Spin conditions in density-matrix bounds: H₂Se⁺ with H1–Se–H2 at 150°, (7e, 6o)

The model geometry is C2v, with these bond lengths in Å: each Se–H 1.49. Angle: H1–Se–H2 92°. From there the angle H1–Se–H2 is set to 150°. H is the Coulomb Hamiltonian of 7 electrons in the 6 natural orbitals of a ²B₁ CASSCF/def2-TZVP solution, with 14 inner orbitals (7 a₁, 1 a₂, 3 b₁, 3 b₂) kept full. This finite model is defined by its integrals in double precision, and its lower bounds say nothing about the continuum.

Orbitals (C2v labels; main atomic weights):
1 (a₁): on Se; Se 4s 74%, Se 4p 21%
2 (b₂): σ(Se–H); Se 4p 54%, H 1s 43%
3 (a₁): σ(Se–H); Se 4p 61%, H 1s 29%
4 (b₁): Se 4pπ
5 (a₁): σ*(Se–H); H 1s 58%, Se 4p 17%
6 (b₂): σ*(Se–H); H 1s 52%, Se 4p 44%

The determinant Φ with occupations |222100⟩ and unpaired spins up lies at −2400.5995 hartree. E is H's lowest doublet eigenvalue, in millihartree (mEh) from there, and −E will be called the correlation energy. How much does each way of imposing the spin tighten the lower bound, and can the bounds order the doublet and the quartet of this H?

Energy bounds are rounded outwards (lower ones down, upper ones up). The gaps and percentages that follow come from the printed numbers.

⟨H⟩ is linear in the one- and two-electron density matrices (the moments), so its minimum under conditions that every state obeys is a lower bound, here certified in interval arithmetic. The minimizing moments are called the optimum. With annihilators a, occupations n = a†a and their total N, ⟨B†B⟩ ≥ 0 for any linear combination B of monomials aa (D), a†a† (Q) or a†a (G). For aaa (T1) or a†aa (T2), the three-electron terms cancel in ⟨B†B + BB†⟩ ≥ 0. T2′ is ⟨B†B + CC†⟩ ≥ 0, where C is of type a†aa and B adds single annihilators to it.

Full CI (49 ²B₁ functions) gives a state Ψ with the leading weights |222100⟩ 0.953, |211111⟩ 0.012, |220120⟩ 0.011, |202120⟩ 0.010, |221110⟩ 0.0045, |202102⟩ 0.0025 and occupations 1.995, 1.959, 1.959, 1.000, 0.063, 0.024. Ψ proves E ≤ −46.383 and is numerically exact, so a lower bound's gap to that is its own slack. The lowest quartet (⁴B₁, led by |221110⟩ 0.752, |122110⟩ 0.207) is at most 114.875 and the lowest sextet (⁶B₁, led by |211111⟩ 0.771, |112111⟩ 0.220) is at most 624.0.

With only ⟨X(N − 7)⟩ = 0, for X = 1 or a†a, every spin is admitted. ⟨X(S_z − 1/2)⟩ = 0 admits every S ≥ 1/2. ⟨S²⟩ = 3/4 can also be put on spin-averaged moments. One can also fix ⟨S²⟩ together with any S_z of the doublet. In the top component, S_z = 1/2, which is Ψ's and has 4 ↑ and 3 ↓ electrons, ⟨S₋S₊⟩ = 3/4 − 1/2×3/2 = 0, so ⟨XS₊⟩ = 0 as well.

Lower bounds on E, with gaps over the correlation energy:
imposed | moments | DQG | DQG+T1 | DQG+T1+T2′ | seconds | ⟨S²⟩ at DQG
no spin | 135 | −55.70 (20%) | −50.57 (9.0%) | −46.542 (0.34%) | 0.1/0.3/0.9 | 0.75
S², averaged | 135 | −55.70 (20%) | −50.04 (7.9%) | −46.526 (0.31%) | 0.1/0.2/0.8 | 0.75
S_z = 1/2 alone | 314 | −50.78 (9.5%) | −47.671 (2.8%) | −46.405 (0.047%) | 0.3/0.5/2.6 | 0.76
S², S_z = 1/2, S₊ | 314 | −50.51 (8.9%) | −47.594 (2.6%) | −46.400 (0.037%) | 0.3/0.6/2.7 | 0.75

The top component closes 56% of the averaged DQG gap.

Even in the top component, the DQG optimum violates T1, for example on orbitals 2 [σ(Se–H)] and 5, 6 [σ*(Se–H)]. For B = a₆↓a₅↓a₂↓ (braces are anticommutators), {B†, B} = n₂↓n₅↓n₆↓ + (1−n₂↓)(1−n₅↓)(1−n₆↓) = 1 − n₂↓ − n₅↓ − n₆↓ + n₂↓n₅↓ + n₂↓n₆↓ + n₅↓n₆↓ has the mean 0.001 in Ψ, but −0.003 in that optimum. Alone, this inequality gives E ≥ −50.37, closing 3.4% of the gap.

There too, the DQG optimum violates T2, for example on orbitals 2, 3 [σ(Se–H)], 4 [Se 4pπ] and 5, 6 [σ*(Se–H)]. Take B₁ = a†₂↑a₅↑a₄↓ and B₂ = a†₆↓a₄↓a₃↓.
rounded mean of | Ψ | DQG
{B₁†, B₁} = (1−n₂↑)n₄↓n₅↑ + n₂↑(1−n₄↓)(1−n₅↑) = n₂↑ − n₂↑n₄↓ − n₂↑n₅↑ + n₄↓n₅↑ | 0.960 | 0.956
{B₂†, B₂} = n₃↓n₄↓(1−n₆↓) + (1−n₃↓)(1−n₄↓)n₆↓ | 0.007 | 0.000
{B₁†, B₂} = −[n₄↓ + (1−n₄↓)]a†₅↑a†₆↓a₃↓a₂↑ = −a†₅↑a†₆↓a₃↓a₂↑ | 0.062 | 0.066
In the last column B₂ has a mean square of about zero, which by Cauchy–Schwarz leaves no room for such a cross term. For B = B₁ − 9B₂, ⟨B†B + BB†⟩ = 0.956 + 81×0.000 − 18×0.066 = −0.232, against 0.411 in Ψ. Alone, this 2×2 block gives E ≥ −50.44, closing 1.7% of the gap.

With averaged moments, the DQG optimum violates T1, for example on orbitals 2 [σ(Se–H)] and 5, 6 [σ*(Se–H)]. For B = a₆↑a₅↑a₂↑, {B†, B} = n₂↑n₅↑n₆↑ + (1−n₂↑)(1−n₅↑)(1−n₆↑) = 1 − n₂↑ − n₅↑ − n₆↑ + n₂↑n₅↑ + n₂↑n₆↑ + n₅↑n₆↑ has the rounded mean 0.000 in the averaged Ψ, but −0.004 in that optimum.

The quartet is bounded with averaged moments and ⟨S²⟩ = 15/4. With the top component's bounds and the two trial energies, that encloses its height above the doublet.
conditions | quartet ≥ | at least | at most
DQG | 101.37 | 101.37 − (−46.383) = 147.753 | 114.875 − (−50.51) = 165.385
DQG+T1 | 111.39 | 111.39 − (−46.383) = 157.773 | 114.875 − (−47.594) = 162.469
DQG+T1+T2′ | 113.844 | 113.844 − (−46.383) = 160.227 | 114.875 − (−46.400) = 161.275
DQG proves that the doublet is the lower of the two in these orbitals, and the last rung pins the splitting to a width of 1.048, or 0.65% of the trial energies' difference.